The 1sσ level of BBe⁸⁺ at R = 0.8 bohr

An electron in ℝ³ has H = −½Δ − 5/r_A − 4/r_B in atomic units, with A and B fixed 0.8 apart. In ξ = (r_A+r_B)/0.8 and η = (r_B−r_A)/0.8, 1sσ has axial angular momentum m = 0, no node in ξ and no node in η. We enclose the 1sσ eigenvalue E.

Bounds are rounded outwards (lower ones down, upper ones up). Gaps and percentages come from the printed numbers, unless stated otherwise.

At R = 0 the level is the 1s state of charge 9, at −81/2. At large R, 1sσ becomes A's n = 1 parabolic state with n₁ = 0, n₂ = 0, at −25/2. The multipole series −25/2 − 4/R estimates −17.50, without proof.

With E = −(25/8)p², 2r_Ar_B(H−E) splits into
X = −∂(ξ²−1)∂ + p²(ξ²−1) − 7.2ξ on ξ > 1 and Y = −∂(1−η²)∂ + p²(1−η²) − 0.8η on |η| < 1.
Let α be X's lowest eigenvalue, and β Y's lowest. Both grow with p, and they cancel at the p of 1sσ. So any p and λ with α ≥ λ ≥ −β prove E ≥ −(25/8)p², and the reverse inequalities prove the reverse.

For a lower bound take p = 2.4 and λ = −2.95, and put ν = 7.2/2p = 3/2 and x = 4.8(ξ−1). Expand in Laguerre functions, f = e^(−x/2) Σ cₖLₖ(x). X is the diagonal 9.6(k+1/2) − ν(ν−1) − 7.2, plus D†D with D = x d/dx + x/2 − 1/2. D†D is a sum of squares that link neighbouring k. Dropping the squares that reach k ≥ 2 can only lower X + 2.95. It leaves a diagonal tail ≥ 19.0 and this form, exact in the proof and rounded here:
−0.2c₀² + 9.4c₁² + (0.5c₀ + c₁)².
Gaussian elimination, here and below on the exact form, gives the pivots 0.0500 (c₀), 5.40 (c₁). Each negative one counts an eigenvalue under λ, and with no negative pivot, α ≥ −2.95.

On series Σ (2l+1)uₗPₗ(η) of Legendre polynomials, Y − 2.95 has the form Σ [(2l+1)(l²+l−3.75)uₗ² + 0.8(l+1)(uₗ−uₗ₊₁)² + 5.76(l+1)(l+2)(uₗ−uₗ₊₂)²/(2l+3)]. Dropping the squares that reach l ≥ 6 leaves a tail ≥ 38.25 and this symmetric 6×6 band matrix:
l | diagonal | to l+1 | to l+2 | pivot
0 | 0.89 | −0.8 | −3.84 | 0.890
1 | 4.062 | −1.6 | −6.912 | 3.34
2 | 28.96 | −2.4 | −9.874 | 4.76
3 | 83.06 | −3.2 | −12.8 | 34.1
4 | 163.3 | −4 | – | 117
5 | 305.6 | – | – | 299
With no negative pivot, β ≥ 2.95 and E ≥ −(25/8)(2.4)² ≥ −18.00.

For an upper bound keep every square, but set the coefficients with k ≥ 2 or l ≥ 6 to zero, which can only raise α and β. At p = 2.38, λ = −2.95 and ν = 180/119, X + 2.95 gives
−0.2654c₀² + 9.255c₁² + (0.5126c₀ + c₁)² + (−0.4874c₁)²,
which is about −0.0026 at (c₀, c₁) = (1, 0), so α < −2.95. Y − 2.95 gives Σ [(2l+1)(l²+l−3.75)uₗ² + 0.8(l+1)(uₗ−uₗ₊₁)² + 5.6644(l+1)(l+2)(uₗ−uₗ₊₂)²/(2l+3)], which is about −123 at (u₀, u₁, u₂, u₃, u₄, u₅) = (100, 32, 15, 3, 1, 0). So β < 2.95 and E < −17.70.

Keeping N Laguerre and L Legendre terms, and tuning p, gives these bounds on E. The spreads are the distances between the two bounds on α, and on β, at the true p.
N | L | α spread | β spread | lower | upper | gap/(−E) | time
0 | 0 | – | – | −49.0 | none | – | 6 ms
2 | 2 | 0.0006 | 4 | −41.9 | −16.3 | 144% | 8 ms
2 | 4 | 0.0006 | 0.2 | −18.63 | −17.78 | 4.8% | 10 ms
2 | 6 | 0.0006 | 0.001 | −17.8232 | −17.8181 | 0.029% | 9 ms
3 | 8 | 9×10⁻⁶ | 1×10⁻⁶ | −17.818584 | −17.818552 | 0.00018% | 8 ms
4 | 10 | 3×10⁻⁷ | 5×10⁻¹⁰ | −17.81855865 | −17.81855775 | 5.1×10⁻⁶% | 10 ms
The first row, with no squares, solves 2p + 3.6/p − 12.96/p² = 8. With long cuts but one whole group of squares omitted, the bound is −41.6 without p²(1−η²) (133% too low), −19.4 without 0.8(1−η) (8.9% too low) and −18.49 without D†D (3.8% too low). The estimate −17.50 was 1.8% too high.

Uncertified, the eigenfunctions of X and Y for 1sσ have ⟨ξ⟩ = 1.230, ⟨ξ²⟩ = 1.566, ⟨η⟩ = 0.604 and ⟨η²⟩ = 0.572. So ⟨1/r_A⟩ = (5/2)(1.230 + 0.604)/(1.566 − 0.572) = 4.61, ⟨1/r_B⟩ = (5/2)(1.230 − 0.604)/(1.566 − 0.572) = 1.57. Their unrounded values give ⟨−½Δ⟩ = 11.5 and, by the virial theorem, dE/dR = 7.8.

Changing the number of ξ nodes from 0, cuts that reach a gap of 0.01% before rounding give:
level | ξ, η nodes | p | N | L | E
1sσ | 0, 0 | 2.4 | 3 | 7 | [−17.819, −17.818]
2sσ | 1, 0 | 1.4 | 4 | 5 | [−6.1759, −6.1756]
3sσ | 2, 0 | 1.0 | 5 | 5 | [−3.1795, −3.1792]
4sσ | 3, 0 | 0.79 | 7 | 4 | [−1.9380, −1.9378]
5sσ | 4, 0 | 0.65 | 13 | 4 | [−1.3043, −1.3042]
Written as −81/(2(n−δ)²), their midpoints have the quantum defects δ ≈ −0.508, −0.561, −0.569, −0.572 and −0.572.